Delsarte–Yudin bounds for 72 pure states on ℂP² with the Yukawa repulsion exp(−6r)/r

N = 72 pure states of a system with 3 levels act as classical particles. Unit vectors x and y have the distance r = √(1 − |⟨x,y⟩|²). The energy E sums exp(−6r)/r over all 2556 pairs, and E₀ is its minimum.

Bounds are rounded outwards (lower ones down, upper ones up). Gaps come from the printed bounds.

Write exp(−6r)/r as f(t), with t = |⟨x,y⟩|². The zonal polynomials of ℂP² are P₁ = (3t − 1)/2, P₂ = (10t² − 8t + 1)/3, P₃ = (35t³ − 45t² + 15t − 1)/4, P₄ = (126t⁴ − 224t³ + 126t² − 24t + 1)/5, P₅ = (462t⁵ − 1050t⁴ + 840t³ − 280t² + 35t − 1)/6, P₆ = (1716t⁶ − 4752t⁵ + 4950t⁴ − 2400t³ + 540t² − 48t + 1)/7, … By the addition theorem, each structure factor S_k = 1 + (1/36) Σ_pairs P_k(t) is a sum of squares. For h = Σ c_k P_k,
E = 2592 c₀ − 36 h(1) + Σ_pairs (f − h) + 36 Σ_(k≥1) c_k S_k,
so E₀ ≥ 2592 c₀ − 36 h(1) if h ≤ f and c₁, c₂, … ≥ 0.

Where should h touch f? The uniform moments are ⟨t^j⟩ = 1/3, 1/6, 1/10, 1/15, 1/21, 1/28, … If S₁ to S_m vanished, a particle's 71 partners would have Σ t^j = 72⟨t^j⟩ − 1 = 23, 11, 31/5, 19/5, 17/7, 11/7, … up to j = m. Rule m, the Gauss or Radau quadrature for these sums, puts w partners at each root t of a polynomial. As f's derivatives are nonnegative, its Hermite interpolant there is an h ≤ f. Each has c_k ≥ 0, and proves E₀ ≥ 36 Σ w f. The last column is the rule's own 1 + Σ w P_(m+1)(t), which no real configuration can make negative. All entries are calculated from the unrounded t and w.
m | polynomial | t (w) | f(t) | lower bound | S_(m+1)
1 | 71t − 23 | 0.324 (71) | 0.008759 | 22.3 | −12
2 | t(23t − 11) | 0 (22.91), 11/23 (48.09) | 0.002479, 0.01816 | 33.4 | −8.2
3 | 35t² − 26t + 3 | 1/7 (42.88), 3/5 (28.13) | 0.004178, 0.03556 | 42.45 | −3.5
4 | t(45t² − 40t + 7) | 0 (10.29), 0.240 (40.08), 0.649 (20.63) | 0.002479, 0.006126, 0.04836 | 45.677 | −1.2
5 | 105t³ − 105t² + 25t − 1 | 0.050 (18.43), 0.288 (34.02), 0.662 (18.55) | 0.002960, 0.007496, 0.05260 | 46.277 | 2.8
At m = 6, the rule has a root outside (0, 1). Rule 5 has S₇ = 2.8, S₈ = −1.9, S₉ = 1.4, S₁₀ = 1.5, S₁₁ = 0.90.

For an explicit h of degree 5, round the nodes to 0.05, 0.05, 0.3, 0.3, 0.65, 0.65 (doubled where h is tangent). Calculated unrounded and shown to 6 decimals, f's divided differences are
order 0: 0.00296, 0.00296, 0.007894, 0.007894, 0.048571, 0.048571
order 1: 0.01067, 0.019735, 0.033945, 0.116218, 0.315684
order 2: 0.036261, 0.056839, 0.235066, 0.569904
order 3: 0.08231, 0.297046, 0.956678
order 4: 0.357894, 1.099387
order 5: 1.235821
h = 0.00296 + 0.01067(t − 0.05) + 0.036261(t − 0.05)² + 0.08231(t − 0.05)²(t − 0.3) + 0.357894(t − 0.05)²(t − 0.3)² + 1.235821(t − 0.05)²(t − 0.3)²(t − 0.65)
= 0.002356 + 0.014674t − 0.077561t² + 0.582546t³ − 1.310465t⁴ + 1.235821t⁵
= 0.024059 + 0.096298 P₁ + 0.137328 P₂ + 0.114183 P₃ + 0.059453 P₄ + 0.01605 P₅.
Here f − h = (t − 0.05)²(t − 0.3)²(t − 0.65)² f⁽⁶⁾(ξ)/720 ≥ 0, h(1) = 0.44737 and E₀ ≥ 46.25.

Rule 5 violates S₈ ≥ 0. Linear programs go further, with h ≤ f proved in interval arithmetic.
degree | k > 5 held at S_k ≈ 0 | nearest shells t (w) with w ≥ 0.01, uncertified | lower bound | next S_k ≤ −0.002 (k ≤ 20) | seconds
8 | 8 | 0.102 (17.3), 0.306 (29.98), 0.664 (18.18) | 46.335 | S₉ = −0.63 | 0.07
9 | 8, 9 | 0.151 (16.83), 0.32 (25.91), 0.665 (18) | 46.357 | – | 0.08

The best of 1000 numerical descents has, numerically, the same distances around every particle, with t from 0.001 to 0.696. Its verified energy gives 46.357 ≤ E₀ ≤ 46.634. Random positions average 88.80, so the correlation energy (the amount that the upper bound saves) is 42.17. Relative to the correlation energy, the gap is 58% at degree 1, 31% at 2, 9.9% at 3, 2.3% at 4, 0.85% at 5, 0.71% at 8 and 0.66% at 9.

Of the remaining gap of 0.277, Σ (f − h) supplies 37.6% (all shares are uncertified, and from unrounded values). Here the trial's pairs are assigned to the relaxed optimum's nearest shell in t:
r | partners, relaxed | partners, trial | share of gap
0.579 | 18.0 | 17 | 22.8%
0.825 | 25.9 | 20 | 13.6%
0.922 | 16.8 | 24 | 1.0%
0.990 | 10.3 | 10 | 0.2%
The S_k supply 62.4%. Forbidding P_k at degree 9 adds the last column to the relative gap. A 0 means zero within the solvers' tolerance.
k | c_k | relaxed S_k | trial S_k | share of gap | loss
1 | 0.0985 | 0 | 0 | 0% | 88%
2 | 0.142 | 0 | 0 | 0% | 51%
3 | 0.121 | 0 | 0.00021 | 0.3% | 27%
4 | 0.0650 | 0 | 0.00020 | 0.2% | 7.7%
5 | 0.0185 | 0 | 0.12 | 28.9% | 1.2%
6 | 0 | 3.1 | 3.3 | 0% | 0
7 | 0 | 1.6 | 0.55 | 0% | 0
8 | 0.00219 | 0 | 0.95 | 27.1% | 0.19%
9 | 0.00119 | 0 | 0.38 | 5.9% | 0.052%

No slack term can exceed the gap, so a ground state has every r ≥ 0.29 (by interval bounds on the last f − h; the trial's least is 0.551) and S₁ ≤ 0.277/(36c₁) ≤ 0.079.